Order of two Bloch levels at M in a hexagonal lattice with space group P6/m

A particle in the infinite continuum has H = −∇² + V, with

V = 1.5 C₁ + 2 C₂
C₁ = cos(2x − y) + cos(x − 2y) + cos(x + y)
C₂ = [cos(3x − 2y) + cos(2x + y) + cos(x − 3y)] cos z

The coordinates are the phases bᵢ·r of the cell's reciprocal basis, so ∇² = ∂x² + ∂x∂y + ∂y² + 1.5∂z², with energies in units of ħ²b₁²/2m. Reciprocal vectors G = (h, j, l) have integer entries, and |G|² = h² + hj + j² + 1.5l².

At Bloch vector k = (1/2, 0, 0), sector A is even under (x, y, z) → (x, y, −z), and odd under (−x, −y, −z). Sector B is even under (−x, −y, z) and (x, y, −z). Bound their lowest levels, E_A and E_B, and Δ = E_B − E_A.

Bounds and percentage ranges are rounded outwards (lower limits down, upper ones up), and each term in a sum's upper bound is rounded up. Percentages, and bounds on Δ for this V, come from the printed numbers.

Term by term V ≥ −(1.5×3 + 2×3) = −10.5, and subdividing the cell proves V ≥ v = −6.99.

Sector A has symmetrized waves of kinetic energy 0.25, 0.75, 1.75, …, of which 13 are needed.

function | kinetic energy t | mean square
f₁ = sin(x/2) | 0.25 | 1/2
f₂ = sin(3x/2 − y) | 1.75 | 1/2
f₃ = sin(x/2 + y) | 1.75 | 1/2
f₄ = sin(3x/2 − 2y) | 3.25 | 1/2
f₅ = sin(x/2 − 2y) | 3.25 | 1/2
f₆ = sin(5x/2 − y) | 4.75 | 1/2
f₇ = sin(3x/2 + y) | 4.75 | 1/2
f₈ = sin(3x/2 + y) cos z | 6.25 | 1/4
f₉ = sin(5x/2 − 2y) cos z | 6.75 | 1/4
f₁₀ = sin(3x/2 − 3y) cos z | 8.25 | 1/4
f₁₁ = sin(x/2 − 3y) cos z | 9.25 | 1/4
f₁₂ = sin(7x/2 − 2y) cos z | 10.75 | 1/4
f₁₃ = sin(5x/2 + y) cos z | 11.25 | 1/4

C₁f₁ = −(1/2) f₂ − (1/2) f₃ + (1/2) f₄ − (1/2) f₅ + (1/2) f₆ + (1/2) f₇
C₂f₁ = −(1/2) f₈ − (1/2) f₉ + (1/2) f₁₀ − (1/2) f₁₁ + (1/2) f₁₂ + (1/2) f₁₃
Vf₁ = −0.75 f₂ − 0.75 f₃ + 0.75 f₄ − 0.75 f₅ + 0.75 f₆ + 0.75 f₇ − f₈ − f₉ + f₁₀ − f₁₁ + f₁₂ + f₁₃

So f₁ has energy θ = 0.25, and squared couplings (after normalization) w₂ = 0.75² = 0.5625, w₃ = 0.75² = 0.5625, w₄ = 0.75² = 0.5625, w₅ = 0.75² = 0.5625, w₆ = 0.75² = 0.5625, w₇ = 0.75² = 0.5625, w₈ = 1²/2 = 0.5, w₉ = 1²/2 = 0.5, w₁₀ = 1²/2 = 0.5, w₁₁ = 1²/2 = 0.5, w₁₂ = 1²/2 = 0.5 and w₁₃ = 1²/2 = 0.5. W = V − v is nonnegative with mean 6.99 in f₁, so Cauchy–Schwarz gives W ≥ |Wf₁⟩⟨Wf₁|/⟨f₁, Wf₁⟩ (Aronszajn). This rank-one term lifts the lowest level of −∇² + v from −6.74 to at least E, for any E between that and the next level, −6.24, at which Σ w/(t + v − E) ≤ 6.99²/(E + 6.74) − 6.99. At E = −6.25 the left side is 1.125/1.01 + 1.125/2.51 + 1.125/4.01 + 0.5/5.51 + 0.5/6.01 + 0.5/7.51 + 0.5/8.51 + 0.5/10.01 + 0.5/10.51 ≤ 1.114 + 0.449 + 0.281 + 0.091 + 0.084 + 0.067 + 0.059 + 0.050 + 0.048 = 2.243 and the right is at least 92.724, so E_A ≥ −6.25. V averages 0 in f₂, so f₁ + u f₂ has energy (0.25 − 1.5 u + 1.75 u²)/(1 + u²), and u = 0.41 gives E_A ≤ −0.06.

Sector B starts at t = 0.25, 0.75, 1.75, …, of which 13 are needed.

function | t | mean square
g₁ = cos(x/2) | 0.25 | 1/2
g₂ = cos(3x/2 − y) | 1.75 | 1/2
g₃ = cos(x/2 + y) | 1.75 | 1/2
g₄ = cos(3x/2 − 2y) | 3.25 | 1/2
g₅ = cos(x/2 − 2y) | 3.25 | 1/2
g₆ = cos(5x/2 − y) | 4.75 | 1/2
g₇ = cos(3x/2 + y) | 4.75 | 1/2
g₈ = cos(3x/2 + y) cos z | 6.25 | 1/4
g₉ = cos(5x/2 − 2y) cos z | 6.75 | 1/4
g₁₀ = cos(3x/2 − 3y) cos z | 8.25 | 1/4
g₁₁ = cos(x/2 − 3y) cos z | 9.25 | 1/4
g₁₂ = cos(7x/2 − 2y) cos z | 10.75 | 1/4
g₁₃ = cos(5x/2 + y) cos z | 11.25 | 1/4

C₁g₁ = (1/2) g₂ + (1/2) g₃ + (1/2) g₄ + (1/2) g₅ + (1/2) g₆ + (1/2) g₇
C₂g₁ = (1/2) g₈ + (1/2) g₉ + (1/2) g₁₀ + (1/2) g₁₁ + (1/2) g₁₂ + (1/2) g₁₃
Vg₁ = 0.75 g₂ + 0.75 g₃ + 0.75 g₄ + 0.75 g₅ + 0.75 g₆ + 0.75 g₇ + g₈ + g₉ + g₁₀ + g₁₁ + g₁₂ + g₁₃

Here θ = 0.25, and w₂ = 0.75² = 0.5625, w₃ = 0.75² = 0.5625, w₄ = 0.75² = 0.5625, w₅ = 0.75² = 0.5625, w₆ = 0.75² = 0.5625, w₇ = 0.75² = 0.5625, w₈ = 1²/2 = 0.5, w₉ = 1²/2 = 0.5, w₁₀ = 1²/2 = 0.5, w₁₁ = 1²/2 = 0.5, w₁₂ = 1²/2 = 0.5 and w₁₃ = 1²/2 = 0.5. Now W has mean 6.99, and E = −6.25 lies between −6.74 and −6.24. The sum is 1.125/1.01 + 1.125/2.51 + 1.125/4.01 + 0.5/5.51 + 0.5/6.01 + 0.5/7.51 + 0.5/8.51 + 0.5/10.01 + 0.5/10.51 ≤ 1.114 + 0.449 + 0.281 + 0.091 + 0.084 + 0.067 + 0.059 + 0.050 + 0.048 = 2.243, against 6.99²/0.49 − 6.99 ≥ 92.724, so E_B ≥ −6.25. V averages 0 in g₂, so g₁ + u g₂ has energy (0.25 + 1.5 u + 1.75 u²)/(1 + u²), and u = −0.41 gives E_B ≤ −0.06.

So far −6.19 ≤ Δ ≤ 6.19, which leaves the order open. Now let P project on a sector's n functions of least kinetic energy, listed above or not. Ritz's upper bound ignores the rest. Schur's lower bound keeps the couplings to them, but lowers V to −6.99 among them. Aronszajn's lowers W = V + 6.99 ≥ 0 to WP(PWP)⁻¹PW, and also bounds the second level, which Temple's inequality needs.

sector | n | Ritz (upper) | Schur | Aronszajn | Temple | (upper − best lower)/splitting | time
A | 1 | 0.25 | −6.25 | −6.25 | no bound | 1.2×10⁵% | 5 ms
A | 5 | −0.17 | −4.75 | −4.75 | no bound | 8.3×10⁴% | 6 ms
A | 11 | −0.34 | −3.50 | −3.29 | no bound | 5.4×10⁴% | 7 ms
A | 26 | −0.62 | −1.37 | −1.23 | no bound | 1.1×10⁴% | 13 ms
A | 58 | −0.851 | −0.910 | −0.904 | −5.604 | 965% | 24 ms
A | 129 | −0.8812 | −0.8889 | −0.8885 | −1.6324 | 133% | 75 ms
A | 251 | −0.88685 | −0.88711 | −0.88710 | −0.92852 | 4.6% | 0.3 s
B | 1 | 0.25 | −6.25 | −6.25 | no bound | 1.2×10⁵% | 4 ms
B | 5 | −0.17 | −5.15 | −4.81 | no bound | 8.5×10⁴% | 5 ms
B | 11 | −0.34 | −3.87 | −3.35 | no bound | 5.5×10⁴% | 6 ms
B | 26 | −0.62 | −1.33 | −1.19 | no bound | 1.0×10⁴% | 9 ms
B | 58 | −0.846 | −0.906 | −0.900 | −2.007 | 984% | 17 ms
B | 129 | −0.8763 | −0.8832 | −0.8828 | −1.1065 | 118% | 60 ms
B | 251 | −0.88135 | −0.88163 | −0.88162 | −0.89637 | 4.9% | 0.3 s

Hence 0.00523 ≤ Δ ≤ 0.00575, and A is lower. The table's percentages take the splitting as 0.00549.

First-order perturbation theory gives Δ = 0, missing the splitting. Second order gives 0.25 − 1.125/1.5 − 1.125/3 − 1.125/4.5 − 0.5/6 − 0.5/6.5 − 0.5/8 − 0.5/9 − 0.5/10.5 − 0.5/11 ≈ −1.4964 for A, which is provably too low, by 10596% to 11655% of |Δ|. For B it gives 0.25 − 1.125/1.5 − 1.125/3 − 1.125/4.5 − 0.5/6 − 0.5/6.5 − 0.5/8 − 0.5/9 − 0.5/10.5 − 0.5/11 ≈ −1.4964, which is provably too low, by 10696% to 11755% of |Δ|.

By Hellmann–Feynman, ⟨C⟩ is a level's slope in that term's amplitude. Every term has mean 0 in f₁ and g₁. The means in the converged states are uncertified.

term | mean in state A | in state B
C₁ | −0.72 | −0.73
C₂ | −0.44 | −0.43

Removing any one term leaves a proved |Δ| ≤ 0.00014.